Barta and Temple with polynomials for a Coulomb-plus-quadratic potential in a ball

(a) A particle in the unit ball, with ψ = 0 on the boundary, has H = −∇² + V with V = 2/r + 4r² (ħ²/2m = 1). E₀ is its lowest energy with angular momentum ℓ = 1. Enclose E₀.
(b) As in (a), with V = 3/r + 4r².

Bounds are rounded outwards (lower ones down, upper ones up), the second level without V is rounded down, and energy variances are rounded up. Gaps and percentages come from the rounded numbers as printed.

(a) Writing ψ = rYf(r), with Y a spherical harmonic, makes f a radial function in 5 dimensions, with ∇²f = f″ + 4f′/r and weight r⁴.

If f > 0 inside, Barta's inequality gives E₀ ≥ inf U, where U = Hf/f.

For f = (1 − r)(1 − r/2) = 1 − 3r/2 + r²/2, Hf = 8/r − 8 + r + 4r² − 6r³ + 2r⁴, and
  r(2 − r)(1 − r)(U − 67/3) = 16 − 182r/3 + 69r² − 43r³/3 − 12r⁴ + 4r⁵ = (r − 5/8)²[4r(r − 7/8)² + (3929/96 − 665r/24)] + 79/6144 + 367r/3072 ≥ 0
so E₀ ≥ 67/3 > 22.333.

For f = (1 − r)(1 − r²/2) = 1 − r − r²/2 + r³/2, Hf = 6/r + 3 − 10r + 5r² − 4r³ − 2r⁴ + 2r⁵, and
  r(2 − r²)(U − 95/4) = 12 − 59r/2 − 2r² + 127r³/4 − 4r⁵ = (r − 3/5)²[r(1 − r)(44/5 + 4r) + 1863r/100 + 8161/250] + (1551/6250 − 101r/500) ≥ 0
so E₀ ≥ 95/4 = 23.75.

Without V the second level of this sector is j² > 59, with j the second zero of the Bessel function of order 3/2. As
  r(V − 19/4) = 2 − 19r/4 + 4r³ = (r − 5/8)²(39/8 + 4r) + (1/8)(r − 7/8)² ≥ 0
H's second level is E₁ ≥ 59 + 19/4 > 63 = ρ. If E₁ ≥ ρ, then (H − E₀)(H − ρ) ≥ 0, so a state of mean energy η < ρ and variance σ² gives Temple's bounds η − σ²/(ρ − η) ≤ E₀ ≤ η.

For f = 1 − 9r²/4 + 5r³/4, (H − 25)f = 2/r − 5/2 − 27r + 251r²/4 − 125r³/4 − 9r⁴ + 5r⁵. Averaging over the normalized measure, ⟨rⁿ⟩ = 5/(n + 5). Then
  ‖f‖² = ⟨1 − 9r²/2 + 5r³/2 + 81r⁴/16 − 45r⁵/8 + 25r⁶/16⟩ = 1 − 45/14 + 25/16 + 45/16 − 45/16 + 125/176 = 9/154
  (f, (H − 25)f) = ⟨2/r − 5/2 − 63r/2 + 567r²/8 + 211r³/8 − 2943r⁴/16 + 615r⁵/4 − 301r⁶/16 − 45r⁷/2 + 25r⁸/4⟩ = 5/2 − 5/2 − 105/4 + 405/8 + 1055/64 − 1635/16 + 615/8 − 1505/176 − 75/8 + 125/52 = 225/9152
  ‖(H − 25)f‖² = ⟨4/r² − 10/r − 407/4 + 386r + 1161r²/4 − 13073r³/4 + 91041r⁴/16 − 27687r⁵/8 − 6767r⁶/16 + 1190r⁷ − 463r⁸/2 − 90r⁹ + 25r¹⁰⟩ = 20/3 − 25/2 − 407/4 + 965/3 + 5805/28 − 65365/32 + 151735/48 − 27687/16 − 33835/176 + 2975/6 − 2315/26 − 225/7 + 25/3 = 19015/96096
so η = 25 + (225/9152)/(9/154) = 10575/416 and σ² = (19015/96096)/(9/154) − (175/416)² < 3.21. Thus E₀ ≥ 10575/416 − 3.21/(63 − 10575/416) > 25.335.

So 25.335 ≤ E₀ ≤ 25.421, a gap of 0.43% of the kinetic energy (20.2). Numerically (uncertified) E₀ ≈ 25.3801. On the same scale the lower bounds 22.333, 23.750 and 25.335 miss it by 15%, 8.1% and 0.22%, and the upper by 0.20%.

(b) For f = (1 − r)(1 − r/2) = 1 − 3r/2 + r²/2, Hf = 9/r − 19/2 + 3r/2 + 4r² − 6r³ + 2r⁴, and
  r(2 − r)(1 − r)(U − 241/10) = 18 − 336r/5 + 753r²/10 − 161r³/10 − 12r⁴ + 4r⁵ = (r − 2/3)²[4r(r − 5/6)² + (973/30 − 2659r/90)] + (1369/135)(r − 22/37)² ≥ 0
so E₀ ≥ 241/10 = 24.1.

For f = (1 − r)(1 + r − 5r²/4) = 1 − 9r²/4 + 5r³/4, Hf = 3/r + 45/2 − 117r/4 + 31r²/4 − 9r⁴ + 5r⁵, and
  r(4 + 4r − 5r²)(U − 77/3) = 12 − 2r/3 − 353r²/3 + 433r³/3 + 16r⁴ − 20r⁵ = (r − 1/2)²[r(1 − r)(24 + 20r) + 364r/3 + 21/8] + (625/24)(r − 33/50)² ≥ 0
so E₀ ≥ 77/3 > 25.666.

As
  r(V − 31/5) = 3 − 31r/5 + 4r³ = 4r(r − 2/3)² + (16/3)(r − 3/4)² + r/45 ≥ 0
H's second level is E₁ ≥ 59 + 31/5 > 65 = ρ.

For f = 1 + r − 4r² + 2r³, (H − 27)f = −1/r + 16 − 75r + 118r² − 50r³ − 16r⁴ + 8r⁵. Averaging over the normalized measure, ⟨rⁿ⟩ = 5/(n + 5). Then
  ‖f‖² = ⟨1 + 2r − 7r² − 4r³ + 20r⁴ − 16r⁵ + 4r⁶⟩ = 1 + 5/3 − 5 − 5/2 + 100/9 − 8 + 20/11 = 19/198
  (f, (H − 27)f) = ⟨−1/r + 15 − 55r − 23r² + 400r³ − 688r⁴ + 428r⁵ − 28r⁶ − 64r⁷ + 16r⁸⟩ = −5/4 + 15 − 275/6 − 115/7 + 250 − 3440/9 + 214 − 140/11 − 80/3 + 80/13 = 929/36036
  ‖(H − 27)f‖² = ⟨1/r² − 32/r + 406 − 2636r + 9501r² − 19268r³ + 20896r⁴ − 9144r⁵ − 2476r⁶ + 3488r⁷ − 544r⁸ − 256r⁹ + 64r¹⁰⟩ = 5/3 − 40 + 406 − 6590/3 + 47505/7 − 24085/2 + 104480/9 − 4572 − 12380/11 + 4360/3 − 2720/13 − 640/7 + 64/3 = 953/2574
so η = 27 + (929/36036)/(19/198) = 94295/3458 and σ² = (953/2574)/(19/198) − (929/3458)² < 3.79. Thus E₀ ≥ 94295/3458 − 3.79/(65 − 94295/3458) > 27.168.

So 27.168 ≤ E₀ ≤ 27.269, a gap of 0.50% of the kinetic energy (20.2). Numerically (uncertified) E₀ ≈ 27.2033. On the same scale the lower bounds 24.100, 25.666 and 27.168 miss it by 15%, 7.6% and 0.17%, and the upper by 0.33%.